Free energy of the spin-1 Ising antiferromagnet in a field on the kagome lattice

The infinite kagome lattice has sites A, B and C in each cell (x,y). The bonds are A–B, A–B(−1,0), A–C, A–C(0,−1), B–C, B–C(1,−1) and their translates, where a bare letter means cell 0. Each site has a spin σ = +1, 0 or −1. The Boltzmann weight has a factor (2/3)^(σᵢσⱼ) for each bond and (4/3)^σᵢ for each site. Z sums these weights on a box of N sites with free boundaries. Bound p = lim (ln Z)/N, which is −βf per site.

Bounds are rounded outwards (lower ones down, upper ones up). Gaps and percentages come from the printed numbers.

Give the states +, 0, − independent probabilities (8/21, 1/3, 2/7) on every site. By Gibbs–Bogoliubov, p is at least any state's entropy plus its mean log weight, here 1.0918 + 0.0181 ln(2/3) + (2/21) ln(4/3), so p ≥ 1.1118.

Order the sites by y, then x, then letter, and write the weight as a product of one factor W per site, which depends on that site and on a few earlier ones, its shield. Summing over the last site turns its W into a number R(shield), and so on backwards, so each site multiplies Z by between min R and max R. Moving a positive factor from some sites in one W to their translates in another leaves p unchanged, and can make R more even. Each site is numbered 0, and its shield 1, 2, … is the first k of its list.
A: B(−1,0), C(0,−1), C(1,−1), C(−1,0), C(2,−1), C(−2,0)
B: A, C(1,−1), C(2,−1), C(−1,0), C(3,−1), C(−2,0)
C: B, A, C(−1,0), C(2,−1), C(−2,0), C(1,−1)

With nothing moved, only the sites that interact with site 0 matter.
A: W = (2/3)^(σ₀σ₁ + σ₀σ₂) · (4/3)^σ₀, so R(++) = 16/27 + 1 + 27/16 = 1417/432, R(+0) = R(0+) = 8/9 + 1 + 9/8 = 217/72, R(+−) = R(00) = R(−+) = 4/3 + 1 + 3/4 = 37/12, R(0−) = R(−0) = 2 + 1 + 1/2 = 7/2, R(−−) = 3 + 1 + 1/3 = 13/3.
B: W = (2/3)^(σ₀σ₁ + σ₀σ₂) · (4/3)^σ₀, so R(++) = 16/27 + 1 + 27/16 = 1417/432, R(+0) = R(0+) = 8/9 + 1 + 9/8 = 217/72, R(+−) = R(00) = R(−+) = 4/3 + 1 + 3/4 = 37/12, R(0−) = R(−0) = 2 + 1 + 1/2 = 7/2, R(−−) = 3 + 1 + 1/3 = 13/3.
C: W = (2/3)^(σ₀σ₁ + σ₀σ₂) · (4/3)^σ₀, so R(++) = 16/27 + 1 + 27/16 = 1417/432, R(+0) = R(0+) = 8/9 + 1 + 9/8 = 217/72, R(+−) = R(00) = R(−+) = 4/3 + 1 + 3/4 = 37/12, R(0−) = R(−0) = 2 + 1 + 1/2 = 7/2, R(−−) = 3 + 1 + 1/3 = 13/3.
Hence 217/72 × 217/72 × 217/72 ≤ e^(3p) ≤ 13/3 × 13/3 × 13/3, and 1.103 ≤ p ≤ 1.467.

At k = 2, move factors from 2 of C to 0 of A; 1,2 of A to 0,2 of B; 1,2 of C to 0,1 of B; 1 of B to 0 of A; 2 of B to 0 of C and 1 of C to 0 of B.
A: W = (2/3)^(σ₀σ₁ + σ₀σ₂) · (4/3)^σ₀ · (19/18)^(σ₀²) · (6/7)^(σ₁σ₂) · (22/23)^σ₀ · (14/15)^σ₀, so R(++) = 0.479 + 0.857 + 1.710 = 3.046, R(+0) = R(0+) = 0.838 + 1 + 1.330 = 3.168, R(+−) = R(−+) = 1.4659 + 1.1667 + 1.0346 ≈ 3.667, R(00) = 1.256 + 1 + 0.887 = 3.143, R(0−) = R(−0) = 1.885 + 1 + 0.591 = 3.476, R(−−) = 2.423 + 0.857 + 0.338 = 3.618.
B: W = (2/3)^(σ₀σ₁ + σ₀σ₂) · (4/3)^σ₀ · (7/6)^(σ₀σ₂) · (10/9)^(σ₀σ₁) · (23/22)^σ₁ · (27/26)^σ₂ · (14/15)^σ₀, so R(++) = 0.778 + 1.086 + 1.514 = 3.378, R(+0) = 3.143, R(+−) = 3.049, R(0+) = 3.116, R(00) = 1.244 + 1 + 0.804 = 3.048, R(0−) = 3.106, R(−+) = 3.051, R(−0) = 3.133, R(−−) = 3.337.
C: W = (2/3)^(σ₀σ₁ + σ₀σ₂) · (4/3)^σ₀ · (18/19)^(σ₂²) · (9/10)^(σ₁σ₂) · (26/27)^σ₀ · (15/14)^(σ₁ + σ₂), so R(++) = 0.559 + 0.979 + 1.715 = 3.253, R(+0) = 3.240, R(+−) = R(−+) = 3.224, R(0+) = 3.070, R(00) = 3.063, R(0−) = 1.703 + 0.884 + 0.459 = 3.046, R(−0) = 3.215, R(−−) = 3.146.
Hence, rounding outwards, 3.045 × 3.048 × 3.046 ≤ e^(3p) ≤ 3.668 × 3.379 × 3.253, and 1.113 ≤ p ≤ 1.233.

Next, arbitrary moved factors are optimized for each side separately, the lower one by a local search. The upper bound is then the Markov entropy decomposition, which replaces the entropy per site by that of a site given its shield. Gaps are relative to Δ = p − 1.0986, the gain over uniformly random states, which is 0.0748 at the midpoint of the best bounds.
k | shield states | p ≥ | p ≤ | gap/Δ | time
2 | 27 | 1.160 | 1.187 | 36% | 0.2 s
3 | 81 | 1.1720 | 1.1748 | 3.7% | 0.2 s
4 | 243 | 1.1726 | 1.1742 | 2.1% | 0.3 s
5 | 729 | 1.17320 | 1.17361 | 0.55% | 0.7 s
6 | 2,187 | 1.173375 | 1.173459 | 0.11% | 10 s

Adding C(1,−1) for A, C(2,−1) for B and C(−1,0) for C at k = 3 divides the gap by 9.6, while adding C(−1,0) for A, C(−1,0) for B and C(2,−1) for C at k = 4 removes 43% of it. The Bethe approximation, 1.1870, lies 18% of Δ above the best upper bound. At k = 4, the upper bound is 1.467 with nothing moved, 1.2616 with one-site factors, 1.1744 with pairs and 1.1742 with triples, as with all factors.

The local distribution that attains the k = 6 upper bound has, uncertified, ⟨σᵢσⱼ⟩ = −0.135 and ⟨σᵢ⟩ = 0.085, against 0.009 and 0.095 in the product state. With the weight (4/3)^(σᵢ) changed to w^(σᵢ), the bounds on p are these.
w | product state ≥ | k = 4 ≥ | k = 4 ≤
11/10 | 1.099 | 1.1617 | 1.1634
6/5 | 1.103 | 1.1653 | 1.1670
5/4 | 1.106 | 1.1677 | 1.1694
4/3 | 1.111 | 1.1726 | 1.1742
3/2 | 1.124 | 1.1846 | 1.1862
5/3 | 1.140 | 1.1989 | 1.2004
5/2 | 1.232 | 1.2838 | 1.2850